Replacing the long-range repulsion in an acyclic C₈H₁₀ dianion by a short-range lower bound

The neutral parent is C₈H₁₀, with the SMILES [CH2]C([CH2])=CC=CC=C. Its eight carbons, numbered in that order, have one π orbital each, and the seven bonds are 1–2–3, 4–5–6–7–8 and 2–4. The Hamiltonian is H = −t Σ hᵢⱼ + U Σ nᵢ↑nᵢ↓ + Σ Vᵢⱼ(nᵢ − 1)(nⱼ − 1), where hᵢⱼ = Σσ (c†ᵢσ cⱼσ + h.c.) hops along a bond. Here t = 2.4 eV and U = 11.26 eV. The geometry is idealized as flat, with bonds of 1.4 Å and 120° angles; 1–2–4–5, 2–4–5–6, 4–5–6–7 and 5–6–7–8 are trans. The last sum has each pair of atoms once. At r Å apart, Vᵢⱼ is Ohno's form U/√(1 + (Ur/14.4)²) rounded to 0.01 eV, which at the shortest distances gives 7.59 eV at 1.40 Å, 5.25 eV at 2.425 Å and 4.68 eV at 2.80 Å.

E₀ is the lowest energy of this finite Pariser–Parr–Pople model with 10 π electrons. How much of the repulsion can a short-range model keep, while staying below it as an operator?

Bounds are rounded outwards (lower ones down, upper ones up), and the uniform repulsion W is rounded down. Errors come from the printed numbers.

Up to one-body terms the repulsion is ½Σᵢⱼ Vᵢⱼnᵢnⱼ, with Vᵢᵢ = U. Its rows are:
atom 1: 11.26, 7.59, 5.25, 5.25, 3.67, 2.87, 2.31, 1.95
atom 2: 7.59, 11.26, 7.59, 7.59, 5.25, 3.67, 2.87, 2.31
atom 3: 5.25, 7.59, 11.26, 5.25, 4.68, 3.28, 2.77, 2.20
atom 4: 5.25, 7.59, 5.25, 11.26, 7.59, 5.25, 3.67, 2.87
atom 5: 3.67, 5.25, 4.68, 7.59, 11.26, 7.59, 5.25, 3.67
atom 6: 2.87, 3.67, 3.28, 5.25, 7.59, 11.26, 7.59, 5.25
atom 7: 2.31, 2.87, 2.77, 3.67, 5.25, 7.59, 11.26, 7.59
atom 8: 1.95, 2.31, 2.20, 2.87, 3.67, 5.25, 7.59, 11.26

Put xᵢ = nᵢ − ρᵢ, with ρ = (1.59, 0.9, 1.53, 1.15, 1.01, 1.33, 1, 1.49) rounded from the density of H's numerical ground state, so that Σxᵢ = 0; all eigenvalues below are on such neutral vectors. If V − W is positive semidefinite on them, dropping ½x·(V − W)x can only lower the energy. This is Onsager's argument, and it leaves the repulsion W and a one-body potential. The simpler model's ground state, tried in the full H, also gives an upper bound. A uniform on-site W can be as large as V's least eigenvalue, 2.131 eV, whose charge pattern is (0.19, −0.67, 0.28, 0.51, −0.39, 0.15, −0.04, −0.04). With W = 2.13 eV, the dropped term's mean in H's numerical ground state is spread over V's eigenvectors as follows.

eigenvalue v | ⟨x²⟩ along it | ½(v − 2.13)⟨x²⟩
2.131 | 0.7171 | 0.0004
2.531 | 0.6731 | 0.135
3.282 | 0.5677 | 0.327
4.953 | 0.3624 | 0.512
6.020 | 0.3357 | 0.653
9.159 | 0.1801 | 0.633
17.578 | 0.0653 | 0.504

A small semidefinite program then chooses, for each of three ranges, a W that is positive semidefinite on neutral vectors and makes that mean nearly least, and V − W ⪰ 0 is checked exactly after rounding. The table has each entry where some W isn't 0.

atom or pair | V | W on-site | W up to one bond | W up to two bonds
1 | 11.26 | 5.64 | 5.51 | 9.17
2 | 11.26 | 0.57 | 4.23 | 8.10
3 | 11.26 | 5.10 | 5.35 | 8.18
4 | 11.26 | 3.09 | 4.53 | 6.20
5 | 11.26 | 1.39 | 4.13 | 4.41
6 | 11.26 | 3.03 | 2.57 | 6.88
7 | 11.26 | 1.50 | 4.95 | 8.42
8 | 11.26 | 4.70 | 8.10 | 9.40
1–2 | 7.59 | 0 | 1.56 | 5.17
2–3 | 7.59 | 0 | 1.30 | 4.67
2–4 | 7.59 | 0 | 1.36 | 3.69
4–5 | 7.59 | 0 | 1.59 | 1.65
5–6 | 7.59 | 0 | 0.75 | 2.28
6–7 | 7.59 | 0 | 0.44 | 4.14
7–8 | 7.59 | 0 | 3.11 | 5.32
1–3 | 5.25 | 0 | 0 | 2.99
1–4 | 5.25 | 0 | 0 | 2.37
2–5 | 5.25 | 0 | 0 | 0.52
3–4 | 5.25 | 0 | 0 | 1.46
4–6 | 5.25 | 0 | 0 | 0.74
5–7 | 5.25 | 0 | 0 | 0.76
6–8 | 5.25 | 0 | 0 | 2.45

Each interacting model's energy is certified by Cholesky factorization in every spin sector, in about 0.9 s. The best determinant found gives 8.540 eV, which is 0.832 eV above the last row's upper bound. Errors are measured from that bound, as shares of this correlation energy.

W | largest eigenvalue of V − W | dropped term's mean in H's state | Σ⟨nᵢ↑nᵢ↓⟩ in the simpler model | E₀ ≥ | E₀ ≤ | lower bound's error
none (Hartree) | 17.58 | 5.854 | 3.18 | 0.924 | 9.269 | 815%
uniform on-site | 15.45 | 2.764 | 3.01 | 4.585 | 8.220 | 375%
on-site | 14.60 | 1.769 | 3.01 | 5.699 | 8.044 | 241%
up to one bond | 10.28 | 0.890 | 2.99 | 6.732 | 7.814 | 117%
up to two bonds | 1.41 | 0.252 | 2.95 | 7.450 | 7.713 | 31%
all of V | 0.00 | 0.000 | 2.95 | 7.707 | 7.708 | –

Cutting V off in the fluctuations x, while keeping the one-body potential, isn't safe. Taking U alone or U and the bonds' Vᵢⱼ as W leaves least eigenvalues of −9.13 and −9.64 eV in V − W, and gives energies of about 16.115 and 6.322 eV, the first of which is above E₀.